A particle in a heptomino

· A · ·
B C · ·
D E F G

A to G are unit squares. Bound the lowest eigenvalue λ of the continuum −∇² in the lettered region, with ψ = 0 on its walls. Which shared edges matter most to the lower bound?

Bounds are rounded outwards (lower ones down, upper ones up). Gaps, losses and percentages come from the printed bounds.

Enlarging the region lowers λ, so the enclosing 4×3 box gives λ ≥ π²(1/16 + 1/9) ≥ 1.713. Rounding it into a disc of the same area 7 also lowers it (Faber–Krahn), so λ ≥ 2.4048²π/7 ≥ 2.595. Along a wall-to-wall chord of length ℓ, the kinetic energy is at least π²/ℓ² per unit probability. Summed over the axis-parallel chords through a point, 1/ℓ² is 1/16 + 1/9 = 25/144 in E; 1/16 + 1/4 = 5/16 in D; 1/9 + 1/4 = 13/36 in C; 1/4 + 1/4 = 1/2 in B; 1/16 + 1 = 17/16 in F and G; 1/9 + 1 = 10/9 in A. So λ ≥ 25π²/144 ≥ 1.713.

The inscribed 2×2 rectangle BCDE gives λ ≤ π²/2 ≤ 4.935. A better trial state mixes the normalized ground states of three rectangles, each extended by zero: u₁ on BCDE (2×2, level 4.935), u₂ on DEFG (4×1, level 10.49) and u₃ on ACE (1×3, level 10.97). Where they overlap, (∫uᵢuⱼ, ∫∇uᵢ·∇uⱼ) is (0.360, 1.12) for u₁u₂; (0.486, 1.74) for u₁u₃; (0.207, 0.356) for u₂u₃. These are rounded to the safe side, and ψ = 10u₁ + u₂ + u₃ has ∫ψ² ≥ 119.334 and ∫|∇ψ|² ≤ 572.872, so λ ≤ 4.801.

Hersch's method gives each shared edge its own number p, and adds p∫ψ² over that edge to the energy on one side and −p∫ψ² on the other, which changes nothing in total. Each square then separates into intervals with these Robin coefficients at their ends (∞ at walls), and λ is at least the lowest square's level. The table gives each interval's two coefficients and its ground state, with rounded constants and coordinates measured within the square, and adds up the exact levels, each rounded down.

square | x ends: ground state | y ends: ground state | level ≥
A | (∞, ∞): sin(πx) | (−2.4, ∞): sinh(2.36(1−y)) | 9.86 − 5.56 = 4.30
B | (∞, −0.46): sin(1.21x) | (0.19, ∞): sin(1.68(1−y)) | 1.45 + 2.83 = 4.28
C | (0.46, ∞): sin(1.82(1−x)) | (−0.19, 2.4): sin(0.990(1−y) + 0.39) | 3.30 + 0.98 = 4.28
D | (∞, −0.12): sin(1.49x) | (∞, −0.19): sin(1.44y) | 2.22 + 2.07 = 4.29
E | (0.12, 2.36): sin(1.20(1−x) + 0.47) | (∞, 0.19): sin(1.68y) | 1.44 + 2.83 = 4.27
F | (−2.36, 2.4): sinh(2.36(1−x) + 2.4) | (∞, ∞): sin(πy) | −5.57 + 9.86 = 4.29
G | (−2.4, ∞): sinh(2.36(1−x)) | (∞, ∞): sin(πy) | −5.56 + 9.86 = 4.30

Hence λ ≥ 4.27, set by E. Subdividing tightens this. Each row below uses the optimal p on its grid for the lower bound, and Rayleigh–Ritz with piecewise biquadratic functions for the upper one. Graded parts grow as 1:3:5:… from both ends.

parts per side | numbers p | functions | lower | upper | gap/upper | time
1 | 7 | 15 | 4.28 | 4.58 | 6.6% | 5 ms
2 equal | 42 | 85 | 4.35 | 4.52 | 3.8% | 8 ms
4 equal | 196 | 393 | 4.423 | 4.499 | 1.7% | 20 ms
8 equal | 840 | 1681 | 4.459 | 4.494 | 0.78% | 60 ms
8 graded | 840 | 1681 | 4.474 | 4.491 | 0.38% | 60 ms
16 graded | 3472 | 6945 | 4.4851 | 4.4897 | 0.10% | 0.3 s

The certificate's 4.27 closes 88% of the gap between Faber–Krahn's 2.595 and the upper bound 4.4897.

The undivided squares give 4.285 with optimal p. Here one edge at a time is held at p = 0, a plain Neumann cut, and the others are re-optimized.

edge | size of its best p | λ ≥ | loss
E–F | 2.36 | 3.834 | 0.451
A–C | 2.41 | 3.843 | 0.442
B–C | 0.46 | 4.094 | 0.191
C–E | 0.19 | 4.247 | 0.038
B–D | 0.19 | 4.264 | 0.021
D–E | 0.12 | 4.276 | 0.009
F–G | 2.41 | 4.282 | 0.003